Combining N-representability conditions on a budget: one C≡C bond and one lone pair of ethynol with its C1–C2–O angle at 180°

Ethynol (C₂H₂O, SMILES C#CO, with its heavy atoms numbered from the left), with its C1–C2–O angle set to 180°. It lies in the xy plane. Bond lengths in Å: C1–C2 1.20. We keep 8 electrons in 7 localized RHF/def2-SVP orbitals, and freeze the other 14. Filled in the mean field: 1 = σ(C1–C2), 2 = pz(O), 3 = π(C1–C2), 4 = πz(C1–C2). Empty: 5 = π*(C1–C2), 6 = πz*(C1–C2), 7 = σ*(C1–C2).

H = Σ h_pq E_pq + ½ Σ (pq|rs)(E_pq E_rs − δ_qr E_ps), where E_pq = a_p†a_q + b_p†b_q, and a and b annihilate up and down electrons. Our bounds are for this finite model, defined by these rounded integrals, with h_pq = h_qp, (pq|rs) = (qp|rs) = (rs|pq) and all others zero. Repulsion integrals under 2 were replaced by their mean field. All energies are in millihartree.
h11 = −4350, h22 = −2955, h33 = −3340, h44 = −3324, h55 = −3039, h66 = −3031, h77 = −2719, h17 = 80, h24 = −99, h26 = 107, h35 = 159, h46 = 175, h57 = −7
(11|11) = 757, (11|22) = 278, (11|33) = 549, (11|44) = 549, (11|55) = 535, (11|66) = 531, (11|77) = 724, (22|22) = 744, (22|33) = 272, (22|44) = 268, (22|55) = 305, (22|66) = 332, (22|77) = 292, (33|33) = 487, (33|44) = 447, (33|55) = 488, (33|66) = 449, (33|77) = 549, (44|44) = 488, (44|55) = 452, (44|66) = 483, (44|77) = 549, (55|55) = 517, (55|66) = 474, (55|77) = 562, (66|66) = 513, (66|77) = 558, (77|77) = 751
(13|13) = 86, (14|14) = 86, (15|15) = 30, (16|16) = 30, (17|17) = 133, (24|24) = 7, (25|25) = 2, (26|26) = 39, (27|27) = 2, (34|34) = 20, (35|35) = 134, (36|36) = 13, (37|37) = 34, (45|45) = 14, (46|46) = 131, (47|47) = 34, (56|56) = 20, (57|57) = 48, (67|67) = 48
(11|17) = −8, (11|24) = −4, (11|26) = −46, (11|35) = −11, (11|46) = −13, (22|17) = −35, (22|24) = 15, (22|26) = 108, (22|35) = −70, (22|46) = −72, (22|57) = 2, (33|17) = −4, (33|26) = −35, (33|35) = −7, (33|46) = −7, (44|17) = 5, (44|24) = −3, (44|26) = −42, (44|35) = 4, (44|46) = 4, (55|17) = −6, (55|26) = −32, (55|35) = −9, (55|46) = −8, (66|17) = −16, (66|24) = 4, (66|26) = −34, (66|35) = −19, (66|46) = −22, (77|17) = −4, (77|24) = −3, (77|26) = −49, (77|35) = −7, (77|46) = −8
(12|14) = −4, (12|16) = −4, (12|47) = −4, (12|67) = −2, (13|15) = −3, (13|57) = 59, (14|16) = −6, (14|27) = −7, (14|47) = 4, (14|67) = 58, (15|37) = 31, (15|57) = −2, (16|47) = 30, (16|67) = −6, (17|24) = −18, (17|26) = −3, (17|35) = 102, (17|46) = 100, (23|36) = −3, (23|45) = −3, (24|35) = −21, (24|46) = −26, (25|34) = −3, (25|56) = −3, (26|35) = −7, (26|46) = −6, (27|47) = −2, (27|67) = −6, (34|56) = 17, (35|46) = 105, (36|45) = 13, (36|56) = −2

What is the best lower bound on the energy E of the lowest singlet that we can find, if the conditions that we add to P, Q and G may cost 4000 in all? The variational 2-RDM (two-electron reduced density matrix) lower bound, or bootstrap, is a semidefinite program. Its unknowns are the one- and two-body moments (expectation values), and it minimizes ⟨H⟩ under conditions that the true state meets. The moments that it finds, the minimizer, need not be those of any state. They can be taken real, and averaged over spin rotations and the changes of orbitals' signs that leave H unchanged. We start with the sum rules ⟨N⟩ = 8, ⟨E_pq N⟩ = 8⟨E_pq⟩ and ⟨S²⟩ = 0, and with ⟨O†O⟩ ≥ 0 for every O that removes two electrons (the P condition), adds two (Q) or moves one (G).

For orbital 1, say, n1 = E11, m1 = 2 − n1, S1 is its spin, and z1, s1 and d1 project on zero, single and double occupation. A configuration lists the number of electrons in each orbital. The upper bound comes from a truncated configuration-interaction (CI) trial state, here multireference CISD (up to two electrons moved from 2222000, 2211110 or 2202200), at −16494.383. Its main configurations, with their weights rounded down, are 2222000 94.4%, 2211110 1.7%, 2202200 1.3%, 2220020 1.3%, 1212101 0.36%, 1221011 0.34%. We build several such states with the help of full CI, which is affordable here, and pick one with a small error. Full CI also guides the search, by showing how much is left to gain. Numbers are computed in floating point unless they are called proved. Proved bounds are rounded outwards. Unproved energies and gains can be off by 1 in their last digit, as we round them so that they add up. Working uses the printed numbers, an expectation value given without working uses the unrounded moments, and a 0 may be a small number rounded.

P, Q and G give −16498.284, which leaves a gap of 3.901. We show a few of the moments, rounded, in units of 10⁻⁴. We mostly pick ones that differ a lot from the trial state's, or that a test below depends on.
moment | meaning | trial state | minimizer
n6 | electrons in πz*(C1–C2) | 520 | 573
z1 | σ(C1–C2) empty | 15 | 39
m1m2 | holes in σ(C1–C2) times holes in pz(O) | 0 | 18
m1n7 | holes in σ(C1–C2) times electrons in σ*(C1–C2) | 125 | 171
S1·S3 | spin correlation of σ(C1–C2) and π(C1–C2) | −20 | −24
S1·S5 | spin correlation of σ(C1–C2) and π*(C1–C2) | 10 | 21
E53E64 | electrons from π(C1–C2) to π*(C1–C2) and from πz(C1–C2) to πz*(C1–C2) | −2494 | −2708
Against the trial state, the minimizer changes the terms of H that move no electrons by +6.51. Among the others, it saves most on moving two electrons from π(C1–C2) and πz(C1–C2) to π*(C1–C2) and πz*(C1–C2) (−4.27), then two electrons from σ(C1–C2) and π(C1–C2) to π*(C1–C2) and σ*(C1–C2) (−1.66), then two electrons from σ(C1–C2) and πz(C1–C2) to πz*(C1–C2) and σ*(C1–C2) (−1.40).
With K = n5 + n6 + n7 electrons excited, ⟨K(K − 1)⟩/⟨K⟩ would be 1 for double excitations alone. It is 1.10 in the trial state and 1.32 in the minimizer, whose excitations come in larger bunches.

Erdahl's T1 condition is ⟨O†O + OO†⟩ ≥ 0 for any sum O of products of three annihilators. The three-body terms cancel. T2 is like T1, but for products of a creator followed by two annihilators. The negative eigenvalues of the whole T1 matrix, over spin orbitals, add up to −492 in those units, with most weight on products of the orbitals 137 (9%), 156 (8%), 147 (7%) and 157 (6%). Those of T2 add up to −2765, led by 5†47 (3%), 6†37 (3%), 7†56 (3%) and 1†15 (3%).

To find the numbered tests, we scan thousands of simple inequalities at the minimizer, and pick a few that it breaks, favouring short ones with a large estimated gain.

(1) An odd number of electrons in σ(C1–C2) and pz(O) leaves a net spin. With Y = m1 − m2 − 2 n7 + 1 and T = S1 + S2, Y + 2Tz is odd, so its square is at least 1, and averaging over rotations gives 3Y² + 4T² ≥ 3.
⟨Y²⟩ = ⟨1 + 3 m1 − m2 + 2 z1 + 2 z2 + 8 d7 − 2 m1m2 − 4 m1n7 + 4 m2n7⟩ = 10000 + 3(118) − 23 + 2(39) + 2(7) + 8(21) − 2(18) − 4(171) + 4(3) = 9883
⟨T²⟩ = ⟨¾ s1 + ¾ s2 + 2 S1·S2⟩ = ¾(41) + ¾(8) + 2(2) ≈ 41
⟨3Y² + 4T² − 3⟩ = 3(9883) + 4(41) − 30000 = −187, which is impossible. The trial state gives 124.

(2) The spin of σ(C1–C2) can't pair fully with π(C1–C2), πz(C1–C2) and σ*(C1–C2) at once. They have spin j ≤ 3/2, and its product with a spin ½ is at least −(j + 1)/2. So S1·(S3 + S4 + S7) ≥ −(5/4) s1.
⟨(5/4) s1 + S1·S3 + S1·S4 + S1·S7⟩ = (5/4)(41) + (−24) + (−20) + (−29) = −21.75, which is impossible. The trial state gives 19.4.

(3) The spin of π*(C1–C2) can couple to σ(C1–C2) only while that holds one electron, and S1·S5 is −¾ in a singlet and ¼ in a triplet. So S1·S5 ≤ ¼ s1.
⟨¼ s1 − S1·S5⟩ = ¼(41) − 21 = −10.75, which is impossible. The trial state gives 9.4.

(4) An odd number of electrons in σ(C1–C2) and pz(O) leaves a net spin. With Y = m1 − m2 − 2 n7 + 1 and T = S1 − S2, Y + 2Tz is odd, so 3Y² + 4T² ≥ 3.
⟨Y²⟩ = ⟨1 + 3 m1 − m2 + 2 z1 + 2 z2 + 8 d7 − 2 m1m2 − 4 m1n7 + 4 m2n7⟩ = 10000 + 3(118) − 23 + 2(39) + 2(7) + 8(21) − 2(18) − 4(171) + 4(3) = 9883
⟨T²⟩ = ⟨¾ s1 + ¾ s2 − 2 S1·S2⟩ = ¾(41) + ¾(8) − 2(2) ≈ 33
⟨3Y² + 4T² − 3⟩ = 3(9883) + 4(33) − 30000 = −219, which is impossible. The trial state gives 125.

Braces limit O to some orbitals. Three sets in braces give the orbitals for each of O's three factors. We can ask that a few orbitals have a positive reduced density matrix, with only the electron numbers and spins that the other orbitals can complete. Its higher moments are new unknowns, shared with any other condition on those orbitals.
A condition's cost is its number of Lagrange multipliers: one for an equation or inequality, and r(r + 1)/2 for each spin block with r rows, which makes 3724 for P, Q and G. Its least eigenvalue is that of its matrix at the current minimizer, in the moments' units, with a row for each distinct product of operators. Its gain is the rise in the bound when we add it and solve again. A density matrix has a row for each allowed state. Higher moments are chosen to make the least eigenvalue as large as possible, even where kept conditions share them.
These are the candidates, each tried on its own. Some come from the tests. The others are of types drawn at random, with any orbitals picked from many choices for a large estimated gain, at this minimizer or at the one with another candidate added.
condition | cost | least eigenvalue | gain
(a) (3) for every choice of orbitals | 42 | – | 0.045
(b) density matrix of {1,2,7} | 105 | −0.40 | 0.174
(c) density matrices of {1,2,4}, {1,2,5}, {1,2,6} and {1,3,6} | 420 | −1.5 | 0.116
(d) T2 on {1,5,6}†{1,5}{3,4,7} | 837 | −12 | 0.195
(e) T1 on {1,3,4,5,7} | 875 | −13 | 0.472
(f) density matrix of {1,2,4,7} | 902 | −0.17 | 0.362
(g) density matrix of {1,2,4,6} | 902 | −0.31 | 0.165
(h) T1 on {1,3,4,7}{1,4,5,7}{1,5,6,7} | 1921 | −13 | 0.960

Do the gains add? We try some pairs.
conditions | cost | sum of their gains | gain together
(a) and (b) | 147 | 0.219 | 0.182
(a) and (e) | 917 | 0.517 | 0.472
(b) and (d) | 942 | 0.369 | 0.367
(b) and (g) | 1007 | 0.339 | 0.272
(b) and (h) | 2026 | 1.134 | 0.968
(c) and (f) | 1322 | 0.478 | 0.362
(c) and (h) | 2341 | 1.076 | 1.074
(d) and (e) | 1712 | 0.667 | 0.527
(d) and (f) | 1739 | 0.557 | 0.534
(e) and (g) | 1777 | 0.637 | 0.689
(e) and (h) | 2796 | 1.432 | 0.997
(f) and (g) | 1804 | 0.527 | 0.414
Of these pairs, (e) and (h) overlap most, by 0.435. (e) and (g) help each other most, by 0.052.

These are all the combinations that fit the budget and leave no room for another candidate.
conditions | cost | sum of their gains | gain together
(a), (b), (c), (d), (e) and (f) | 3181 | 1.364 | 0.717
(a), (b), (c), (d), (e) and (g) | 3181 | 1.167 | 0.716
(a), (b), (c), (d), (f) and (g) | 3208 | 1.057 | 0.543
(a), (b), (c), (d) and (h) | 3325 | 1.490 | 1.090
(a), (b), (c), (e), (f) and (g) | 3246 | 1.334 | 0.719
(a), (b), (c), (e) and (h) | 3363 | 1.767 | 1.115
(a), (b), (c), (f) and (h) | 3390 | 1.657 | 1.121
(a), (b), (c), (g) and (h) | 3390 | 1.460 | 1.133
(a), (b), (d), (e), (f) and (g) | 3663 | 1.413 | 0.728
(a), (b), (d), (e) and (h) | 3780 | 1.846 | 1.005
(a), (b), (d), (f) and (h) | 3807 | 1.736 | 1.131
(a), (b), (d), (g) and (h) | 3807 | 1.539 | 1.136
(a), (b), (e), (f) and (h) | 3845 | 2.013 | 1.157
(a), (b), (e), (g) and (h) | 3845 | 1.816 | 1.147
(a), (b), (f), (g) and (h) | 3872 | 1.706 | 1.163
(a), (c), (d), (e), (f) and (g) | 3978 | 1.355 | 0.732
We keep (a), (b), (f), (g) and (h). Adding up the separate gains would have chosen (a), (b), (e), (f) and (h), and lost 0.006.

The gap is now 2.738. What is still wrong with the minimizer?
moment | meaning | trial state | minimizer
m4 | holes in πz(C1–C2) | 505 | 542
n5 | electrons in π*(C1–C2) | 517 | 556
n6 | electrons in πz*(C1–C2) | 520 | 557
E53E64 | electrons from π(C1–C2) to π*(C1–C2) and from πz(C1–C2) to πz*(C1–C2) | −2494 | −2714
E71E64 | electrons from σ(C1–C2) to σ*(C1–C2) and from πz(C1–C2) to πz*(C1–C2) | −1042 | −1093
Against the trial state, the minimizer changes the terms of H that move no electrons by +5.25. Among the others, it saves most on moving two electrons from π(C1–C2) and πz(C1–C2) to π*(C1–C2) and πz*(C1–C2) (−4.34), then two electrons from σ(C1–C2) and πz(C1–C2) to πz*(C1–C2) and σ*(C1–C2) (−1.33).

The negative eigenvalues of T1 add up to −77, led by 335 (10%), 466 (9%), 456 (7%) and 356 (7%). Those of T2 add up to −629, led by 5†35 (3%), 3†25 (3%), 3†35 (3%) and 6†35 (3%).

T2′ extends T2 by letting each of its two squares add its own single annihilators, on any of the same orbitals, to O.
Leaving out each addition in turn would lose 0.000, 0.000, 0.030, 0.044 and 0.749. So the density matrix of {1,2,7}, for one, could now be dropped. For comparison, P, Q and G would leave 2.489 with all of T1 at a cost of 6958, or 0.732 with all of T2′ at a cost of 74781.

For the conditions that we kept, the Lagrange multipliers write H as a constant plus terms with nonnegative expectation values (a sum-of-squares certificate, too long to print). Rounding them and the trial state, checking in exact arithmetic and rounding the result outwards proves −16497.121 ≤ E ≤ −16494.382.
Evaluating the certificate in the trial state shows where the remaining gap is, rounded so as to add up: 0.047 in P, 0.111 in Q, 1.888 in G, 0.019 in the density matrix of {1,2,4,7}, 0.056 in the density matrix of {1,2,4,6} and 0.617 in T1 on {1,3,4,7}{1,4,5,7}{1,5,6,7}. The other conditions have under 0.001 each. Full CI gives −16494.641, so 0.258 of the gap is the trial state's own error.